Choosing moments to bound the energy of an eight-site piece of the square lattice in the attractive Hubbard model

The sites, with one orbital each, lie on a square grid:

 1   2   3   4   5
     6   7   8

The nine nearest-neighbour bonds are 1–2–3–4–5, 6–7–8, 2–6, 3–7 and 4–8. The Hamiltonian is H = −Σ tᵢⱼhᵢⱼ + U Σ nᵢ↑nᵢ↓, where hᵢⱼ = Σσ (c†ᵢσ cⱼσ + h.c.) hops along a bond. The hopping tᵢⱼ is 0.5 on the diagonals 1–6, 2–7, 3–6, 3–8, 4–7 and 5–8, and 1 on the other bonds, with U = −6.

E₀ is the lowest energy of this finite lattice model with eight electrons. Which of 11 families of constraints raise a lower bound on it most?

Bounds are rounded outwards (lower ones down, upper ones up). Unless stated otherwise, gaps and percentages come from the printed numbers.

The one-electron levels are −3.300, −1.686, −0.321, 0.357, 0.500, 1.186, 1.478 and 1.787, so eight free electrons close a shell below a gap of 0.143, at a total of −9.90. With the interaction, the best determinant found gives E₀ ≤ −26.601, and a Lanczos vector of spin 0 over 4900 determinants gives E₀ ≤ −27.778. Their difference, 1.177, serves as the correlation energy.

A ground state makes the matrix ⟨A†B⟩ positive semidefinite for A, B in any list of operators, and has ⟨A†(Σnᵢ − 8)⟩ = 0, so the least ⟨H⟩ under these conditions is a lower bound. The first list has 1, cᵢσ, nᵢ, nᵢ↑nᵢ↓, cᵢ↑cᵢ↓, the spins Sᵢ and their adjoints. Averaging over spin rotations and the symmetry (1↔5, 2↔4, 6↔8) leaves 119 unknown moments, and the bound is −33.903, which up to rounding is the free value plus U for four pairs. No state has the optimal moments found. They make site 7 empty, single and double with probabilities p₀ = 0.475, p₁ = 0.000 and p₂ = 0.525, for which Cauchy–Schwarz limits √(⟨h₃₇⟩² + ⟨h₆₇⟩² + ⟨h₇₈⟩²) to √(8p₁)(√p₀ + √p₂) = 0.00, yet they have √(0.339² + 1.315² + 1.315²) = 1.89.

At site 2 the equations of motion are
  [c₂↑, H] = −c₁↑ − c₃↑ − c₆↑ − 0.5c₇↑ − 6n₂↓c₂↑,
  [n₂↓c₂↑, H] = −6n₂↓c₂↑ − (n₂↓c₁↑ − S⁻₂c₁↓ + c†₁↓c₂↑c₂↓) − (n₂↓c₃↑ − S⁻₂c₃↓ + c†₃↓c₂↑c₂↓) − (n₂↓c₆↑ − S⁻₂c₆↓ + c†₆↓c₂↑c₂↓) − 0.5(n₂↓c₇↑ − S⁻₂c₇↓ + c†₇↓c₂↑c₂↓).
They suggest some of these 11 candidates, each taken together with adjoints, spin-rotated images and i ↔ j:
- Hubbard operators: nᵢ↓cᵢ↑ on the 8 sites
- hops: Σσ c†ᵢσ cⱼσ on the 9 nearest-neighbour bonds
- singlet pairs: cᵢ↑cⱼ↓ − cᵢ↓cⱼ↑ on the 9 nearest-neighbour bonds
- spin-dressed electrons: Sᶻᵢcⱼ↑ + S⁻ᵢcⱼ↓ on the 9 nearest-neighbour bonds
- charge-dressed electrons: nᵢcⱼ↑ on the 9 nearest-neighbour bonds
- pair-dressed holes: c†ⱼ↓cᵢ↑cᵢ↓ on the 9 nearest-neighbour bonds
- exchange operators: Sᵢ·Sⱼ on the 9 nearest-neighbour bonds
- spin-dressed Hubbard operators: Sᶻᵢ(nⱼ↓ − ½)cⱼ↑ + S⁻ᵢ(nⱼ↑ − ½)cⱼ↓ on the 9 nearest-neighbour bonds
- distant pair dressings: c†ₖ↓cᵢ↑cᵢ↓ on the 10 pairs i, k two bonds apart
- distant hops: c†ᵢσ cₖσ′ on the 10 pairs i, k two bonds apart
- two-site density matrices: ρ ⪰ 0 on the 9 nearest-neighbour bonds

Each round tries every candidate left. The table gives the share of the remaining gap that it closes, and the best is kept. A row ends when its family is kept. We stop after six rounds. Figures for sets whose bounds aren't printed use unrounded values.

candidate | round 1 | round 2 | round 3 | round 4 | round 5 | round 6
Hubbard operators | 83%
hops | 43% | 0% | 0.1% | 0% | 1% | 1%
singlet pairs | 0% | 0% | 0% | 0% | <0.1% | 0.1%
spin-dressed electrons | 43% | 16% | 20% | 16% | 13%
charge-dressed electrons | 0% | 34%
pair-dressed holes | 0% | 16% | 45%
exchange operators | 0% | 0% | 0% | 0% | 0% | 0.4%
spin-dressed Hubbard operators | 19% | 12% | 3% | 1% | 1% | 5%
distant pair dressings | 0% | 8% | 21% | 35%
distant hops | 4% | 0% | 2% | 4% | 3% | 1%
two-site density matrices | 33% | 4% | 0.1% | 0% | 0.1% | 0.1%

round | added | moments | largest block | seconds for the kept set | E₀ ≥ | gap/correlation energy
1 | Hubbard operators | 164 | 10 | 0.05 | −28.813 | 88%
2 | charge-dressed electrons | 340 | 20 | 0.1 | −28.461 | 58%
3 | pair-dressed holes | 608 | 30 | 0.3 | −28.155 | 32%
4 | distant pair dressings | 998 | 40 | 0.8 | −28.023 | 21%
5 | spin-dressed electrons | 1437 | 50 | 1.5 | −27.991 | 18%
6 | spin-dressed Hubbard operators | 1967 | 60 | 4.2 | −27.981 | 17%

The charge-dressed electrons work together with the Hubbard operators: they raise the bound by under 0.001 in round 1, but by 0.352 in round 2. Once the Hubbard operators are in, the gain from spin-dressed electrons falls from 2.624 to 0.166. Leaving one family out of the final set multiplies its gap by 12 (Hubbard operators), 2.4 (charge-dressed electrons), 2.0 (pair-dressed holes), 1.50 (distant pair dressings), 1.20 (spin-dressed electrons) and 1.05 (spin-dressed Hubbard operators).

Here are some uncertified moments of the optima found, beside the symmetry-averaged trial state's. Spin correlations are left out where the energy needn't fix them yet.

moment | round 1 | round 2 | round 6 | trial state
⟨n₁⟩ | 1.258 | 1.358 | 1.478 | 1.521
⟨n₂⟩ | 0.905 | 0.770 | 0.788 | 0.742
⟨n₃⟩ | 0.901 | 0.955 | 0.825 | 0.825
⟨n₆⟩ | 0.931 | 0.974 | 0.910 | 0.937
⟨n₇⟩ | 0.908 | 0.842 | 0.823 | 0.775
⟨n₁↑n₁↓⟩ | 0.594 | 0.646 | 0.705 | 0.728
⟨n₂↑n₂↓⟩ | 0.380 | 0.310 | 0.321 | 0.298
⟨n₃↑n₃↓⟩ | 0.389 | 0.408 | 0.339 | 0.339
⟨n₆↑n₆↓⟩ | 0.413 | 0.432 | 0.397 | 0.411
⟨n₇↑n₇↓⟩ | 0.386 | 0.347 | 0.337 | 0.310
⟨h₁₂⟩ | 0.862 | 0.805 | 0.728 | 0.738
⟨h₂₃⟩ | 0.664 | 0.689 | 0.616 | 0.563
⟨h₂₆⟩ | 0.734 | 0.732 | 0.680 | 0.667
⟨h₃₇⟩ | 0.661 | 0.670 | 0.636 | 0.635
⟨h₆₇⟩ | 0.726 | 0.739 | 0.678 | 0.649
⟨S₁·S₂⟩ | – | – | −0.037 | −0.038
⟨S₂·S₃⟩ | – | – | −0.029 | −0.026
⟨S₂·S₆⟩ | – | – | −0.033 | −0.033
⟨S₃·S₇⟩ | – | – | −0.031 | −0.031

The mean occupations per one-electron orbital, each rounded on its own, are:

level | round 1 | round 2 | round 6 | trial state
−3.300 | 1.912 | 1.860 | 1.794 | 1.779
−1.686 | 1.786 | 1.695 | 1.683 | 1.643
−0.321 | 1.466 | 1.496 | 1.554 | 1.538
0.357 | 0.863 | 0.956 | 0.796 | 0.739
0.500 | 0.904 | 1.050 | 1.067 | 1.151
1.186 | 0.459 | 0.369 | 0.447 | 0.451
1.478 | 0.352 | 0.380 | 0.377 | 0.415
1.787 | 0.258 | 0.194 | 0.281 | 0.284

With the multipliers checked in interval arithmetic, the families kept give −27.981 ≤ E₀ ≤ −27.778. For other values of U, here is the bracket with the first list and Hubbard operators, and the share of it that one more family closes.

U | −8 | −2 | 1 | 2 | 4 | 8 | 16
E₀ ≤ | −34.998 | −14.840 | −8.034 | −6.579 | −4.590 | −2.704 | −1.440
E₀ ≥ | −36.042 | −15.417 | −8.397 | −7.309 | −5.791 | −4.020 | −2.396
hops | 0% | 0% | 0% | 0% | 0% | 0% | 0%
singlet pairs | 0% | 0% | 0% | 0% | 0% | 0% | 0%
spin-dressed electrons | 14% | 23% | 46% | 49% | 51% | 53% | 52%
charge-dressed electrons | 35% | 26% | 12% | 12% | 13% | 12% | 8%
pair-dressed holes | 17% | 15% | 8% | 7% | 6% | 5% | 4%
exchange operators | 0% | 0% | 0% | 0% | 0% | 0% | 0%
spin-dressed Hubbard operators | 11% | 11% | 10% | 12% | 19% | 32% | 45%
distant pair dressings | 7% | 10% | 6% | 4% | 3% | 2% | 1%
distant hops | 0% | 0% | 0% | 0% | 0% | 0% | 0%
two-site density matrices | 5% | 1% | 0% | <0.1% | 2% | 4% | 6%